The mixture A₁₀B₅ in a one-dimensional trap, with contact forces

Ten bosons A of mass 2 and five bosons B of mass 1 move in ℝ, each with p²/2m + ½mx² (ħ = ω = 1). A pair at distance r has V = 0.05δ(r) for AA, V = 0.1δ(r) for AB and V = 0.05δ(r) for BB. E is the ground-state energy.

Bounds, including those on the pairs' levels, are rounded outwards (lower ones down, upper ones up). The gap and its percentage come from the printed numbers.

The total mass is 20 + 5 = 25. Post's identity makes H − 1/2 a sum of pair terms ½wp² + ½kr² + V, with k = mm′/25 and w = (m + m′)²/(25mm′). For gδ(r) the lowest level is η√(wk), where 2Γ(¾ − η/2)/Γ(¼ − η/2) = −γ and γ = g/(w³k)^¼.
pair | number | k | w | √(wk) | γ | η | level ≥
AA | 45 | 4/25 | 4/25 | 0.1600 | 0.3125 | 0.6564 | 0.1050
AB | 50 | 2/25 | 9/50 | 0.1200 | 0.6804 | 0.7979 | 0.0957
BB | 10 | 1/25 | 4/25 | 0.08000 | 0.4419 | 0.7108 | 0.0568
So E ≥ 0.5 + 45 × 0.1050 + 50 × 0.0957 + 10 × 0.0568 = 10.5780.

The internal kinetic energy of A₁₀ and B₅ can be reshared, since any normalized mix of pᵢ − P/N, pⱼ − P′/N′ and two species' relative momentum is conjugate to r, with P and P′ their total momenta. A share s from N bosons of total mass M gives like pairs w = 4s/M, and n unlike pairs √w = Σ√(s(N − 1)²/Mn) + √((M + M′)²/25MM′n). A gives 0.79 (was 4/5) to AA and 0.21 (was 1/5) to AB; B gives 0.81 (was 4/5) to AB and 0.19 (was 1/5) to BB (10 ms to optimize).
pair | w, rounded down | √(wk) | γ | η | level ≥
AA | 0.79 × 1/5 ≥ 0.15800 | 0.1590 | 0.3155 | 0.6577 | 0.1045
AB | [√(0.21 × 81/1000) + √(0.81 × 8/125) + √(1/200)]² ≥ 0.18388 | 0.1213 | 0.6696 | 0.7943 | 0.0963
BB | 0.19 × 4/5 ≥ 0.15200 | 0.07797 | 0.4593 | 0.7177 | 0.0559
Now E ≥ 0.5 + 45 × 0.1045 + 50 × 0.0963 + 10 × 0.0559 = 10.5765.

From above take exp(−½Σar²), with a = 0.14 for AA, 0.056 for AB and 0.034 for BB. A pair has ⟨r²⟩ = (1/2)R and ⟨δ⟩ = 1/√(πR), where R is its resistance in a network of conductances a. Modes within A have stiffness 10 × 0.14 + 5 × 0.056 = 1.68 and within B have stiffness 10 × 0.056 + 5 × 0.034 = 0.73. Energies are rounded up.
pair | R | (1/4)a(1/m + 1/m′) | (1/4)kR | ⟨V⟩ | all such pairs
AA | 2/1.68 ≈ 1.1905 | 0.03500 | 0.04762 | 0.02586 | 4.88160
AB | (9/10)/1.68 + (4/5)/0.73 + 1/2.800 ≈ 1.989 | 0.02100 | 0.03978 | 0.04001 | 5.03950
BB | 2/0.73 ≈ 2.740 | 0.01700 | 0.02740 | 0.01705 | 0.61450
With the centre of mass, E ≤ 11.0356.

So 10.5780 ≤ E ≤ 11.0356. The gap 0.4576 is 14% of the trial state's Σ|⟨V⟩| = 3.33, and resharing left a wider one, 0.4591, with its rounded shares and levels. Gaussians of the unrounded widths overshoot the reshared levels by totals of 0.0972 for AA, 0.3303 for AB and 0.0242 for BB, leaving 0.0074 for the trial state's extra kinetic energy and rounding.

Changing only AB gives:
V for AB | A's share to AB | Post | reshared | upper
−0.1δ(r) | 0.45 | 5.763 | 6.060 | 6.564
0.05δ(r) | 0.2 | 9.803 | 9.803 | 10.010
0.2δ(r) | 0.26 | 11.648 | 11.669 | 12.939